Free energy of the six-state clock antiferromagnet on the square lattice with axial second neighbours

The infinite square lattice with axial second neighbours has a site at each integer (x,y). Bonds join sites that differ by (1,0), (0,1) or (2,0). Each site has an angle θ of 0 to 5 times 60°, and cᵢⱼ = 2cos(θᵢ − θⱼ). The Boltzmann weight has a factor (7/8)^cᵢⱼ for each bond. Z sums these weights on a box of N sites with free boundaries. Bound p = lim (ln Z)/N, which is −βf per site.

Bounds are rounded outwards (lower ones down, upper ones up). Gaps and percentages come from the printed numbers.

The best product state found is uniform. Its mean log weight is zero, so its entropy gives p ≥ 1.7917 (Gibbs–Bogoliubov).

Order the sites by y, then x, and write the weight as a product of one factor W per site, which depends on that site and on a few earlier ones, its shield. Summing over the last site turns its W into a number R(shield), and so on backwards, so each site multiplies Z by between min R and max R. Moving a positive factor from some sites in one W to their translates in another leaves p unchanged, and can make R more even. Site 0 is the origin, and its shield is the first k of 1, 2, … = (−1,0), (−2,0), (0,−1), (2,−1), (1,−1), (3,−1). Shield states are listed up to rotations and reflections of all the spins together.

With nothing moved, only the sites that interact with site 0 matter.
W = (7/8)^(c₀₁ + c₀₂ + c₀₃), so R(000) = 0.4488 + 2×0.6699 + 2×1.4927 + 2.2282 ≈ 7.002, R(001) = R(010) = R(011) = 0.513 + 0.586 + 1.143 + 1.950 + 1.706 + 0.875 = 6.773, R(002) = R(020) = R(022) = 2×0.6699 + 2 + 2×1.4927 ≈ 6.325, R(012) = R(015) = R(021) = 2×0.766 + 0.586 + 2×1.306 + 1.706 = 6.436, R(024) = 6 = 6.000, and otherwise R = 6.107.
Hence, rounding outwards, 6.000 ≤ e^p ≤ 7.003, and 1.791 ≤ p ≤ 1.947.

At k = 3, move factors from 1,2 to 0,1.
W = (7/8)^(c₀₁ + c₀₂ + c₀₃) · (38/37)^(c₀₁ − c₁₂). The 20 sums run from R(003) = 0.766 + 2×0.852 + 2×1.055 + 1.174 = 5.754 to R(021) = 0.829 + 0.618 + 0.766 + 1.272 + 1.706 + 1.378 = 6.569.
Hence, rounding outwards, 5.753 ≤ e^p ≤ 6.569, and 1.749 ≤ p ≤ 1.883.

At k = 4, move factors from 1,2 to 0,1 and 2,3 to 0,4.
W = (7/8)^(c₀₁ + c₀₂ + c₀₃) · (57/56)^(c₀₁ − c₁₂) · (51/50)^(c₀₄ − c₂₃). The 112 sums run from R(0333) = 1.29518 + 2×1.13567 + 2×0.87316 + 0.76563 ≈ 6.078 to R(0303) = 0.8218 + 2×0.9412 + 2×1.2345 + 1.4138 = 6.587.
Hence, rounding outwards, 6.078 ≤ e^p ≤ 6.587, and 1.804 ≤ p ≤ 1.886.

Next, arbitrary moved factors are optimized for each side separately, the lower one by a local search. The upper bound is then the Markov entropy decomposition, which replaces the entropy per site by that of a site given its shield. Gaps are relative to Δ = p − 1.7918, the gain over uniformly random states, which is 0.0500 at the midpoint of the best bounds.
k | shield states | p ≥ | p ≤ | gap/Δ | time
3 | 20 | 1.803 | 1.877 | 148% | 0.08 s
4 | 112 | 1.808 | 1.870 | 124% | 0.2 s
5 | 656 | 1.834 | 1.849 | 30% | 0.3 s
6 | 3,904 | 1.8384 | 1.8451 | 13% | 3 s

Adding (1,−1) at k = 5 divides the gap by 4.1, while adding (2,−1) at k = 4 removes 16% of it. The Bethe approximation, 1.8450, is not excluded by the bounds. At k = 4, the upper bound is 1.947 with nothing moved, no better with one-site factors and 1.870 with pairs, as with all factors.

The local distribution that attains the k = 6 upper bound has, uncertified, ⟨cᵢⱼ⟩ = −0.266, against 0 in the product state. With the weight (7/8)^(cᵢⱼ) changed to w^(cᵢⱼ), w = 5/6 gives p ≤ 1.8912 and w = 147/160 gives p ≤ 1.8133. As p is convex in ln w, with slope 3⟨cᵢⱼ⟩, chords to p ≥ 1.8384 prove −0.37 ≤ ⟨cᵢⱼ⟩ ≤ −0.17, averaged over bonds. For the entropy s = p − 3⟨cᵢⱼ⟩ ln(7/8) that means 1.690 ≤ s ≤ 1.777, out of ln 6 = 1.792.